Seven quantum particles joined as a network of 11 bonds: bounds from springs

Seven distinguishable particles of mass 1 move in the two-dimensional continuum at zero total momentum. They are bonded along 12, 16, 23, 25, 34, 35, 37, 45, 47, 56, 57, and H = Σpᵢ²/2mᵢ + Σ_bonds v(r), with ħ = 1. Bound the ground-state energy E for v = ln r and v = r⁶.

Bounds are rounded outwards (lower ones down, upper ones up), and the constants in their formulas in the safe direction; error margins can move even an exact value by one in its last digit. Percentages come from the printed numbers.

If the kinetic energy is at least Σap², with each p conjugate to its bond, then E is at least the sum of the lowest levels e(a) of ap² + v. The naive split divides each particle's 1/2m equally among its bonds. Any springs kr²/2 on the bonds give a split that wastes nothing: if their ground state has ⟨r²⟩ = D on a bond, then a = kD²/2 and p = Σₗ⟨rₗ·r⟩pₗ/⟨r²⟩ (optimized Hall–Post). In the tables D, a and e are rounded down in turn, and sums count each bond of a row. For k = 1 the normal modes' z = ω² solve (z − 4)(z⁵ − 18z⁴ + 121z³ − 374z² + 521z − 252) = 0, and are 1.01, 2.35, 3.34, 4, 5.15, 6.15, so Σω = ΣD ≈ 11.1.
bonds | naive a | D | a
12 | 1/4 + 1/6 = 5/12 | 1.15672 | 0.66900
16 | 1/4 + 1/4 = 1/2 | 1.19130 | 0.70959
23 | 1/6 + 1/8 = 7/24 | 1.01106 | 0.51112
25 | 1/6 + 1/10 = 4/15 | 0.96438 | 0.46501
34, 37 | 1/8 + 1/6 = 7/24 | 0.96204 | 0.46276
35 | 1/8 + 1/10 = 9/40 | 0.86983 | 0.37830
45, 57 | 1/6 + 1/10 = 4/15 | 0.94245 | 0.44410
47 | 1/6 + 1/6 = 1/3 | 0.99999 | 0.49999
56 | 1/10 + 1/4 = 7/20 | 1.11378 | 0.62025

For v = ln r, scaling gives e(a) ≥ 0.526508 + (ln a)/2. The best springs obey k ∝ 1/D, solved by iteration (0.06 s) and rounded.
bond | naive e | e at k = 1 | tuned k | D | a | e
12 | 0.0887 | 0.3255 | 0.64 | 1.42367 | 0.64858 | 0.3100
16 | 0.1799 | 0.3549 | 0.6 | 1.50769 | 0.68193 | 0.3350
23 | −0.0896 | 0.1909 | 0.82 | 1.10573 | 0.50128 | 0.1812
25 | −0.1344 | 0.1436 | 0.86 | 1.05962 | 0.48280 | 0.1624
34 (×2) | −0.0896 | 0.1412 | 0.89 | 1.01803 | 0.46119 | 0.1395
35 | −0.2194 | 0.0404 | 1 | 0.90904 | 0.41317 | 0.0845
45 (×2) | −0.1344 | 0.1206 | 0.91 | 0.99589 | 0.45126 | 0.1286
47 | −0.0228 | 0.1799 | 0.85 | 1.06904 | 0.48570 | 0.1654
56 | 0.0015 | 0.2876 | 0.68 | 1.33905 | 0.60963 | 0.2790
Summing over bonds gives E ≥ −0.6441 (naive), 2.0464 (k = 1) and 2.0537 (tuned k). Parabolas α + 1.21 kr²/2 that touch v lie above it, so envelope theory gives Σα + Σω ≤ −5.4102 + 9.9867 × √1.21, and E ≤ 5.5752. A Gaussian with variances sD has ⟨H⟩ ≤ 2.4967/s + 5.5 ln s + 1.2442, so E ≤ 2.4005 at s = 0.454. Write it as exp(−ρ²/4s). Any function of this hyperradius ρ sees at most −0.83224∇² + 11 ln ρ − 11.951 in 12 dimensions, the operator that reproduces those terms, so E ≤ 2.3265.
Thus 2.0537 ≤ E ≤ 2.3265. Relative to ⟨T⟩ = 5.5, the three splits fall short by 54%, 5.1% and 5.0%, and the envelope misses by 59%. Tuning the springs closes 3% of the gap left at k = 1.

For v = r⁶, scaling gives e(a) ≥ 2.60938 a^(3/4). The best springs obey k ∝ D², solved by iteration (0.06 s) and rounded.
bond | naive e | e at k = 1 | tuned k | D | a | e
12 | 1.353 | 1.9302 | 0.97 | 1.18762 | 0.68406 | 1.9627
16 | 1.551 | 2.0174 | 1 | 1.20476 | 0.72572 | 2.0517
23 | 1.035 | 1.5773 | 0.85 | 1.11414 | 0.52755 | 1.6152
25 | 0.968 | 1.4693 | 0.78 | 1.06753 | 0.44445 | 1.4203
34 (×2) | 1.035 | 1.4640 | 0.8 | 1.07969 | 0.46629 | 1.4724
35 | 0.852 | 1.2586 | 0.68 | 0.99752 | 0.33831 | 1.1575
45 (×2) | 0.968 | 1.4195 | 0.78 | 1.06188 | 0.43975 | 1.4090
47 | 1.144 | 1.5515 | 0.84 | 1.10769 | 0.51533 | 1.5870
56 | 1.187 | 1.8237 | 0.93 | 1.16394 | 0.62996 | 1.8451
Summing over bonds gives E ≥ 12.096 (naive), 17.3950 (k = 1) and 17.4023 (tuned k). Parabolas α + 2.96 kr²/2 that touch v lie below it, so envelope theory gives Σα + Σω ≥ −5.866 + 10.211 × √2.96, and E ≥ 11.701. A Gaussian with variances sD has ⟨H⟩ ≤ 2.5530/s + 713.48 s³, so E ≤ 18.317 at s = 0.186. Functions of its hyperradius see at most −0.85100∇² + 0.26544 ρ⁶ in 12 dimensions, so E ≤ 18.009.
Thus 17.4023 ≤ E ≤ 18.009. Relative to the best upper bound, the three splits fall short by 33%, 3.4% and 3.4%, and the envelope misses by 35%. Tuning the springs closes 1% of the gap left at k = 1.